A quantum dot of six unit cubes in two layers

Layer 1:
A · ·
B · ·
C · ·

Layer 2:
· · ·
D E F
· · ·

Layers are stacked along z, with x to the right and y up the page. Bound the lowest eigenvalue λ of the continuum −∇² in the union of A to F, with ψ = 0 on its surface. Where is the coarse lower bound's slack?

Bounds are rounded outwards (lower ones down, upper ones up). Gaps come from the printed bounds.

Enlarging the dot lowers λ, so the enclosing 3×3×2 box gives λ ≥ π²(1/9 + 1/9 + 1/4) ≥ 4.660. The ball of the same volume 6, with a radius just under 1.1273, lies lower too (Faber–Krahn), so λ ≥ π²/1.1273² ≥ 7.766. Along a wall-to-wall chord of length ℓ, the kinetic energy is at least π²/ℓ² per unit probability. Summed over the axis-parallel chords through a point, 1/ℓ² is 1/9 + 1/4 + 1 = 49/36 in B and D; 1/9 + 1 + 1 = 19/9 in A, C, E and F. So λ ≥ 49π²/36 ≥ 13.43.

A plane section, which costs at least its own lowest level (certified separately), can replace two of the chords. Each cube then pays for its section and for the chord normal to it.

normal | sections and their lower bounds | a cheapest cube | λ ≥
x | ABCD 8.10; E, F 19.73 | D: 8.10 + π²/9 | 9.19
y | BDEF 9.35; A, C 19.73 | B: 9.35 + π²/9 | 10.44
z | ABC, DEF 10.96 | B: 10.96 + π²/4 | 13.42

The inscribed 1×3×1 box ABC gives λ ≤ 19π²/9 ≤ 20.84. A better trial state mixes the normalized ground states of three boxes, each extended by zero: u₁ on ABC (1×3×1, level 20.84), u₂ on DEF (3×1×1, level 20.84) and u₃ on BD (1×1×2, level 22.21). Where they overlap, (∫uᵢuⱼ, ∫∇uᵢ·∇uⱼ) is (0.429, 5.78) for u₁u₃; (0.214, 2.89) for u₂u₃. These are rounded to the safe side, and ψ = 10u₁ + 5u₂ + 9u₃ has ∫ψ² ≥ 302.48 and ∫|∇ψ|² ≤ 5704.51, so λ ≤ 18.86.

Hersch's method gives each shared face its own number p, and adds p∫ψ² over that face to the energy on one side and −p∫ψ² on the other, which changes nothing in total. Each cube then separates into intervals with these Robin coefficients at their ends (∞ at walls), and λ is at least the lowest cube's level. The table gives each interval's two coefficients and its ground state, with rounded constants and coordinates measured within the cube, and adds up the exact levels, each rounded down.

cube | x ends: ground state | y | z | level ≥
A | (∞, ∞): sin(πx) | (−1.9, ∞): sinh(1.80(1−y)) | (∞, ∞): sin(πz) | 9.86 − 3.24 + 9.86 = 16.48
B | (∞, ∞): sin(πx) | (1.9, 1.9): cos(1.69y − 0.84) | (∞, 0.6): sin(1.88z) | 9.86 + 2.85 + 3.53 = 16.24
C | (∞, ∞): sin(πx) | (∞, −1.9): sinh(1.80y) | (∞, ∞): sin(πz) | 9.86 − 3.24 + 9.86 = 16.48
D | (∞, 1.9): sin(2.27x) | (∞, ∞): sin(πy) | (−0.6, ∞): sin(1.05(1−z)) | 5.14 + 9.86 + 1.10 = 16.10
E | (−1.9, 1.9): exp(−1.9x) | (∞, ∞): sin(πy) | (∞, ∞): sin(πz) | −3.61 + 9.86 + 9.86 = 16.11
F | (−1.9, ∞): sinh(1.80(1−x)) | (∞, ∞): sin(πy) | (∞, ∞): sin(πz) | −3.24 + 9.86 + 9.86 = 16.48

Hence λ ≥ 16.10, set by D, which beats the planes' 13.42. Subdividing tightens this. Each row below uses the optimal p on its grid for the lower bound, and Rayleigh–Ritz with piecewise triquadratic functions for the upper one. Graded parts grow as 1:3:5 from both ends.

parts per side | numbers p | functions | lower | upper | gap/upper | time
1 | 5 | 11 | 16.23 | 17.87 | 9.2% | 10 ms
2 equal | 92 | 207 | 16.51 | 17.61 | 6.2% | 30 ms
4 equal | 944 | 2303 | 16.95 | 17.45 | 2.9% | 0.2 s
4 graded | 944 | 2303 | 17.08 | 17.43 | 2.0% | 0.2 s
6 graded | 3420 | 8591 | 17.22 | 17.40 | 1.0% | 0.8 s

With undivided cubes, the best p makes all 6 levels equal, and their Lagrange multipliers act as probabilities. On the best trial state the 6 inequalities have a total slack of 17.40 − 16.23 ≈ 1.2. The shares, uncertified, are:

cube | multiplier | trial probability | slack
B | 48.5% | 53.3% | 51.0%
D | 31.2% | 28.8% | 36.8%
A, C (each) | 6.1% | 6.2% | 3.9%
E | 7.9% | 5.4% | 4.4%
F | 0.2% | 0.2% | <0.1%
sum as rounded | 100.0% | 100.1% | 100.0%